A random-field ferromagnet on the honeycomb lattice, repeating every 18 sites

The infinite honeycomb lattice consists of the integer points (x, y) with x − y not divisible by 3, with metric R² = x² + xy + y². Spins σ = ±1 have H = −Σ J σσ′ − Σ η σ, with bonds on the pairs at R² = 1. The couplings have periods (3,3) and (−3,6). A cell's sites are a (1,0), b (0,1), c (2,1), d (0,2), e (1,2), f (3,2), g (−1,3), h (1,3), i (2,3), j (−1,4), k (0,4), l (2,4), m (−2,5), n (0,5), o (1,5), p (−1,6), q (1,6), r (0,7). Two letters name a bond, which may cross into the next cell. Unless listed, J = 1 and η = 0.

Sample 1: η = −1 on b, o; η = 1 on m; η = −2 on g, l; η = 2 on r; η = −3 on h; η = 3 on j, k.
Sample 2: η = −1 on h, i, k; η = 1 on d, f; η = −2 on m, q; η = 2 on a, c, p; η = −3 on g, n, o.
Sample 3: η = −1 on c, p; η = 1 on e; η = −2 on d, m, r; η = 2 on b, g; η = 3 on f, h.
Sample 4: η = −1 on c, m, p; η = 1 on d; η = −2 on g, l, r; η = 2 on b, e, h, j; η = −3 on a, q.

Bound each sample's ground-state energy per cell, E₀, over all configurations of the infinite lattice.

Per cell, E = −S + 2W, where S is the sum of the strengths |J| and |η|, and W is that sum over the broken (positive) terms. A path of bonds between opposite fields, written [a…b], must break a bond or an end's field. If such paths are weighted so that those through each term add to at most its strength, their total weight is at most W. Those tried here repeat no letter and have at most 6 terms.

Sample 1 has S = 45. Its shortest candidates have 3 terms ([gj], [hk]), and the best weights give W ≥ 2. Breaking gj, hk in every cell would pay for these, but gives [bam] no break. Allowing up to 4, 5 terms (9, 23 candidates) gives 5, 7.
The certificate puts weight 1 on [gj], [hk], [gqr], [kno], [bamj], [hecr], [hifm]. So E₀ ≥ −45 + 2·7 = −31.
Setting σ = +1 only on j, k, m breaks am, fm, gj, hk, kn, r (a single letter is a field), so W = 7 and E₀ = −31. The shortest paths proved 29% of W. A ground state can break terms with spare strength only at zero density, and here these are ap, bd, bl, cp, de, dg, fr, il, jk, lo, np, oq, j, k, l.

Sample 2 has S = 51. Its shortest candidates have 3 terms ([am], [dg], [fi], [fm], [np]), and the best weights give W ≥ 4. Breaking am, dg, np, f in every cell would pay for these, but gives [ceh] no break. Allowing up to 4, 5 terms (16, 52 candidates) gives 6, 7.
The certificate puts weight 1 on [am], [dg], [fi], [np], [ceh], [crq], [ablo]. So E₀ ≥ −51 + 2·7 = −37.
Setting σ = +1 only on a, c, p breaks ab, am, ce, cr, np, d, f, so W = 7 and E₀ = −37. The shortest paths proved 57% of W. Strength is spare on ap, bd, cp, de, fm, fr, gj, gq, hi, hk, il, jk, jm, kn, no, oq, g, k, m, n, o, p, q.

Sample 3 has S = 46. Its shortest candidates have 3 terms ([bd], [ce], [de], [dg], [fm], [fr]), and the best weights give W ≥ 5. Breaking bd, dg, fm, fr, e in every cell would pay for these, but gives [bam] no break. Allowing up to 4 terms (15 candidates) gives 8.
The certificate puts weight 1 on [bd], [ce], [fr], [fm], [bap], [deh], [gjm], [gqr]. So E₀ ≥ −46 + 2·8 = −30.
Setting σ = +1 on the whole cell breaks c, d, m, p, r, so W = 8 and E₀ = −30. The shortest paths proved 63% of W. Strength is spare on am, bl, cp, cr, dg, fi, hi, hk, il, jk, kn, lo, no, np, oq, f, h.

Sample 4 has S = 51. Its shortest candidates have 3 terms ([ab], [bl], [ce], [dg], [gj], [jm]), and the best weights give W ≥ 6. Breaking ab, bl, ce, dg, gj, jm in every cell would pay for these, but gives [hil] no break. Allowing up to 4, 5 terms (20, 48 candidates) gives 7, 8.
The certificate puts weight 1 on [ab], [bl], [ce], [dg], [gj], [jm], [hil], [hknp]. So E₀ ≥ −51 + 2·8 = −35.
Setting σ = +1 only on b, d, e, h breaks ab, bl, ce, dg, hi, hk, j, so W = 8 and E₀ = −35. The shortest paths proved 75% of W. Strength is spare on am, ap, bd, cp, cr, de, eh, fi, fm, fr, gq, jk, lo, no, oq, qr, a, e, q, r.

All this took 0.08 s.